Barta's bound for the Heisenberg model on a wheel of 8 with spokes to alternate sites

For 9 spins 1/2, H = Σ Sᵢ·Sⱼ over 12 bonds: 1–2, 1–8, 1–9, 2–3, 3–4, 3–9, 4–5, 5–6, 5–9, 6–7, 7–8, 7–9. Bound the lowest energy E with total Sᶻ = 1/2, and the step from E to the lowest energy with Sᶻ = 3/2.

Bounds are rounded outwards (lower ones down, upper ones up) unless marked “about”. Errors and the step's range come from the printed bounds.

Rotating the sublattice {1,3,5,7} by π about z (Marshall) makes every exchange element −1/2, so E ≥ min Hψ/ψ for any ψ > 0 on the 126 configurations with 4 spins down. By Lieb–Mattis the ground state has spin (5 − 4)/2 = 1/2, so E is its energy. If a counts antiparallel bonds, ψ = 1 has Hψ/ψ = 3 − a. As a is at most 12 and averages 12×2×4×5/(9×8) = 20/3, −9 ≤ E ≤ −3.666.

Take ψ = tᵃ with t = 1.31. Exchanging an antiparallel bond's spins adds −½t^(the change in a) to the diagonal energy. The worst configuration at each a:
a | configurations | down spins of the worst | Hψ/ψ
12 | 1 | {1,3,5,7} | −3 − ½(8t⁻³ + 4t⁻⁵) ≥ −5.298
10 | 4 | {2,4,6,9} | −2 − ½(2t⁻¹ + 6t⁻³ + 2t⁻⁵) ≥ −4.358
9 | 12 | {1,4,6,9} | −1.5 − ½(2t + 4t⁻¹ + 3t⁻³) ≥ −5.004
8 | 13 | {1,3,6,9} | −1 − ½(4t + 4t⁻¹) ≥ −5.147
7 | 36 | {1,3,5,9} | −0.5 − ½(t⁵ + 2t + 4t⁻¹) ≥ −5.266
6 | 36 | {1,2,5,6} | −½(2t³ + 4t) ≥ −4.869
5 | 12 | {2,3,4,6} | 0.5 − ½(t⁵ + t³ + 2t + t⁻¹) ≥ −4.245
4 | 12 | {1,2,3,9} | 1 − ½(4t³) ≥ −3.497
So E ≥ −5.298. Raising t worsens the row a = 7, and lowering it a = 12. Numerically, those values of a hold 13% and 28% of the true state's weight.

For comparison, H is the sum of the stars of 3 bonds around {1,3,5,7}, with the minima −(3 + 2)/4, so E ≥ −4×1.25 = −5.

The eigenvector certifies −4.74933 ≤ E ≤ −4.74932. Barta's and Rayleigh's bounds, each optimized, with parameters counted after symmetry and errors relative to that upper end:
  tᵃ (1 parameter): −5.284 (11%) and −4.592 (3.3%)
  a factor per bond and site (4 parameters): −5.030 (5.9%) and −4.686 (1.3%)
  + pairs at distance 2 (7 parameters): −4.900 (3.2%) and −4.720 (0.62%)
  + all pairs (7 parameters): −4.900 (3.2%) and −4.720 (0.62%)
Rayleigh's best t is about 1.410, and at its unrounded value Barta's bound is about −6.1.

With 3 spins down, such functions give [−3.912, −3.7541]. So by them alone the step lies between −3.912 + 4.72 = 0.808 and −3.7541 + 4.9 = 1.1459. That sector's eigenvector certifies [−3.75866, −3.75865], and the two eigenvectors narrow the difference to [0.99066, 0.99068].